Exactly solvable pieces for the spin-1/2 Heisenberg model on an eight-coordinated tetragonal net, J = (−1, 1, 2/3)

Spins 1/2 sit on an infinite eight-coordinated tetragonal net. Its 3D cell has four sites (A1 to A4), and A2(−1,0,−1) is A2 shifted by (−1,0,−1) cells. Each cell's 16 bonds form three symmetry classes:
class 1, J₁ = −1: A1–A2, A1–A2(−1,0,−1), A3–A4, A3–A4(1,0,1) (making chains)
class 2, J₂ = 1: A1–A3(−1,0,0), A1–A3(0,1,0), A1–A4, A1–A4(0,1,1), A2–A3, A2–A3(0,1,1), A2–A4(0,0,1), A2–A4(1,1,1) (making sheets)
class 3, J₃ = 2/3: A1–A1(1,1,1), A2–A2(0,1,0), A3–A3(1,0,0), A4–A4(0,0,1) (making chains)
H = Σ J Sᵢ·Sⱼ counts each bond once, with ħ = 1. Bound the ground-state energy per site, e.

Decimal bounds are rounded outwards (lower ones down, upper ones up). Gaps and percentages come from the printed numbers.

Let cₖ be the mean of ⟨S·S⟩ over class k. The classes have 1, 2 and 1 bonds per site, so e = −c₁ + 2c₂ + (2/3)c₃. An operator inequality on a small piece, averaged over its symmetry copies, constrains c₁, c₂ and c₃ in any state. Minimizing e under such constraints gives a lower bound. A piece's sites are numbered as listed, and a sum of spins shares its letter with its quantum number.

Single bonds allow −3/4 ≤ c₁, c₂, c₃ ≤ 1/4, so e ≥ −9/4, with the optimum c = (1/4, −3/4, −3/4).

Stars.
(a) On the four-arm star {A1, A4, A3(−1,0,0), A3(0,1,0), A4(0,1,1)}, K = S₂+S₃+S₄+S₅ and T = S₁+K give S₁·K = (1/2)T(T+1) − (1/2)K(K+1) − 3/8, with minimum −3/2 at (K, T) = (2, 3/2) (next −1 at (1, 1/2), then 0 at (0, 1/2)). Its four bonds of class 2 give 4c₂ ≥ −3/2, which the last optimum's −3 violates.
(b) On the six-arm star {A1, A4, A3(−1,0,0), A3(0,1,0), A4(0,1,1), A1(1,1,1), A1(−1,−1,−1)}, K = S₂+…+S₇ and T = S₁+K give S₁·K = (1/2)T(T+1) − (1/2)K(K+1) − 3/8, with minimum −2 at (K, T) = (3, 5/2) (next −3/2 at (2, 3/2), then −1 at (1, 1/2)). Its bonds 1–2, 1–3, 1–4, 1–5 (class 2) and 1–6, 1–7 (class 3) give 4c₂ + 2c₃ ≥ −2, which the last optimum's −9/2 violates.
By c₁ ≤ 1/4, (a) and (b), e = (−c₁) + (1/6)(4c₂) + (1/3)(4c₂ + 2c₃) ≥ −1/4 − 1/4 − 2/3 = −7/6, now at c = (1/4, −3/8, −1/4).

Complete multipartite pieces.
(c) On the square {A1, A2(−1,0,0), A3(−1,0,0), A4(0,1,1)} (opposite corners first), K = S₁+S₂, L = S₃+S₄ and T = K+L give K·L = (1/2)T(T+1) − (1/2)L(L+1) − (1/2)K(K+1), with minimum −2 at (K, L, T) = (1, 1, 0) (next −1 at (1, 1, 1)). Its four bonds of class 2 give 4c₂ ≥ −2, which the last optimum's −3/2 satisfies.
They gain nothing, as c = (1/4, −3/8, −1/4) still satisfies all 8 inequalities kept for these pieces. The others aren't listed here.

Trial states give upper bounds.
Put A3 and A4 down and A1 and A2 up in every cell. Then 0 of 4, 8 of 8 and 0 of 4 bonds are antiparallel, so c = (1/4, −1/4, 1/4) and e ≤ −7/12 < −0.5833.
On each antiparallel bond, with i up and j down, now apply exp(−2iθ SˣᵢSʸⱼ), and write s = sin θ, u = cos θ. These gates commute, and a partner of spin S shortens a site's mean spin by u^(2S). Summing 2S over a site's partners gives m = 4. With g = uᵐ⁻¹, a gated bond's ⟨S·S⟩ is multiplied by gᵢgⱼ + s(gᵢ + gⱼ), and any other's by u^(2S) for each partner that its ends don't share:
  c₁ = (1/4)u⁸
  c₂ = −(1/4)u⁶ − (1/2)su³
  c₃ = (1/4)u⁸
At s = 0.23, c ≈ (0.2012, −0.3184, 0.2012) and e ≤ −0.7038.
Or isolate the square {A1, A2(0,0,−1), A4, A3(0,1,0)}, repeated in every cell. Rotation-averaged ground states make all other bonds vanish. On {A1, A2(0,0,−1), A4, A3(0,1,0)}, the levels are those of (c). So e ≤ (−2)/4 = −1/2 = −0.5.

Each row keeps the pieces above it, except in the last column. Gaps run from the exact fractions above to the −0.7038 of the gated state, relative to its magnitude.
pieces added | inequalities kept for these pieces (the strongest for each left side) | e ≥ | gap | e ≥ from these and single bonds
single bonds | 6 | −2.2500 | 220% | −2.2500
stars | 18 | −1.1667 | 66% | −1.1667
complete multipartite pieces | 8 | −1.1667 | 66% | −1.7500
The last column also rests on:
  for complete multipartite pieces, e = (−c₁) + (2/3)c₃ + (1/2)(4c₂) ≥ −1/4 − 1/2 − 1 = −7/4
Of the inequalities kept in all rows together, 23 aren't printed above, as no bound in the table needs them.

So −1.1667 ≤ e ≤ −0.7038. The gated state leaves slack 0.0488 in c₁ ≤ 1/4, 0.2264 in (a) and 1.1288 in (b). Multiplied by 1, 1/6 and 1/3, that is 11%, 8% and 81% of the gap of 0.4629. With e ≤ −0.7038, the inequalities above force c₁ ≥ −0.213; −0.375 ≤ c₂ ≤ 0.024.

Varying J₃ alone also uses:
  2c₂ + 2c₃ ≥ −3/2, from equal weights on the four-arm star {A1, A4, A3(−1,0,0), A1(1,1,1), A1(−1,−1,−1)}
The bound is then a broken line:
J₃ | optimal c | e ≥
0 to 1 | (1/4, −3/8, −1/4) | −1 − (1/4)J₃
1 to 2 | (1/4, −1/4, −1/2) | −3/4 − (1/2)J₃